Rydberg blockade on a 22-site patch of the triangular lattice, at detuning Δ = 2

22 atoms sit on a triangular grid of spacing 1 (dots are empty):
   1   .   .   .
 2   3   4   5   .
   6   7   8   9
10  11  12  13  14
  15  16  17  18
 .  19  20  21  22
A radius of 1.3 blockades 48 pairs. No such pair may be doubly excited. In units of half the Rabi frequency, H = −Σ σˣᵢ − Δk on the allowed configurations, where k counts excited atoms and Δ = 2. Bound the lowest energy E₀.

Bounds, including those on Hψ/ψ, ⟨k⟩ and the cliques' levels, are rounded outwards (lower ones down, upper ones up). Widths come from the printed bounds.

Keeping the blockade only inside the cliques {1,2,3}, {4,5,8}, {6,7,11}, {9,13,14}, {10,15}, {12,16,17}, {18,21,22}, {19,20} enlarges the space, which can only lower the energy. Each clique is then a superatom whose drive grows as √size, with lowest level −(2 + √(4 + 4×3))/2 = −3 and −(2 + √(4 + 4×2))/2 > −2.733, so E₀ ≥ −6×3 − 2×2.733 = −23.466.

Off-diagonal elements are ≤ 0, so E₀ ≥ min Hψ/ψ for any ψ > 0 (Barta). The N(k) configurations with k excitations leave at most F(k) atoms free to be excited. Take ψ = 1.07ᵏ. Then Hψ/ψ (last column) is lowest for an excited set that leaves the most free:
k | N | such a set | its free atoms | F | −k/1.07 − 2k − 1.07F ≥
0 | 1 | {} | {1…22} | 22 | −23.54
1 | 22 | {1} | {4…22} | 19 | −23.27
2 | 183 | {1,22} | {4…17,19,20} | 16 | −22.99
3 | 735 | {1,14,22} | {4…8,10,11,12,15,16,17,19,20} | 13 | −22.72
4 | 1511 | {1,5,14,22} | {6,7,10,11,12,15,16,17,19,20} | 10 | −22.44
5 | 1561 | {1,6,15,20,22} | {4,5,8,9,12,13,14} | 7 | −22.17
6 | 751 | {1,4,6,9,12,15} | {18,20,21,22} | 4 | −21.89
7 | 140 | {1,4,6,9,12,15,20} | {18,22} | 2 | −22.69
8 | 6 | {1,4,6,9,12,15,18,20} | {} | 0 | −23.48
So this ψ gives E₀ ≥ −23.54. From above, ψ = 1.6ᵏ weights the rows by N×2.56ᵏ ≈ 1, 56.3, 1199, 12,331, 64,897, 171,634, 211,388, 100,881, 11,068. The unrounded weights give ⟨k⟩ ≥ 5.6155, so E₀ ≤ −(2 + 2/1.6)⟨k⟩ ≤ −18.25.

Now let ψ be any function of k. Barta gives E₀ ≥ −22.35 if every ratio r(k) = ψ(k+1)/ψ(k) has F(k)r(k) ≤ 22.35 − 2k − k/r(k−1). Rounding each down:
  r(0) = 22.35/22 → 1.015
  r(1) = (22.35 − 2 − 1/1.015)/19 → 1.019
  r(2) = (22.35 − 4 − 2/1.019)/16 → 1.024
  r(3) = (22.35 − 6 − 3/1.024)/13 → 1.032
  r(4) = (22.35 − 8 − 4/1.032)/10 → 1.047
  r(5) = (22.35 − 10 − 5/1.047)/7 → 1.082
  r(6) = (22.35 − 12 − 6/1.082)/4 → 1.201
  r(7) = (22.35 − 14 − 7/1.201)/2 → 1.26
and finally 22.35 − 16 − 8/1.26 ≈ 0.00079 ≥ 0. This is a tridiagonal eigenproblem with squared off-diagonals (k+1)F(k) = 22, 38, 48, 52, 50, 42, 28, 16. Rayleigh's upper bound replaces F(k) by its mean (k+1)N(k+1)/N(k), giving 22, 2²×183/22 ≈ 33.3, 3²×735/183 ≈ 36.1, 4²×1511/735 ≈ 32.9, 5²×1561/1511 ≈ 25.8, 6²×751/1561 ≈ 17.3, 7²×140/751 ≈ 9.13, 8²×6/140 ≈ 2.74.

Barta's and Rayleigh's bounds, each optimized separately, with parameters counted after symmetry and widths relative to the 3.9453 that driving provably gains below −16:
  ψ(k), from the two tridiagonal eigenvalues (8 parameters): [−22.3487, −18.4319], 99.3%
  a factor per excited atom (22 parameters, 0.2 s): [−22.6449, −19.8916], 70%
  × a function of k (29 parameters, 0.2 s): [−21.5943, −19.8943], 43%
  × a factor per free atom (49 parameters, 1 s): [−20.4382, −19.9370], 13%
  × pair factors at distance 2 in the blockade graph (107 parameters, 13 s): [−20.2225, −19.9379], 7.2%
  eigenvector (all 4910 configurations): [−19.9454, −19.9453]

Eigenvectors also give E₀ ≥ −18.3426 at Δ = 1.75 and −21.6142 at 2.25. By concavity in Δ, the ground state's ⟨k⟩ lies between 4(19.9453 − 18.3426) = 6.4108 and 4(21.6142 − 19.9453) = 6.6756.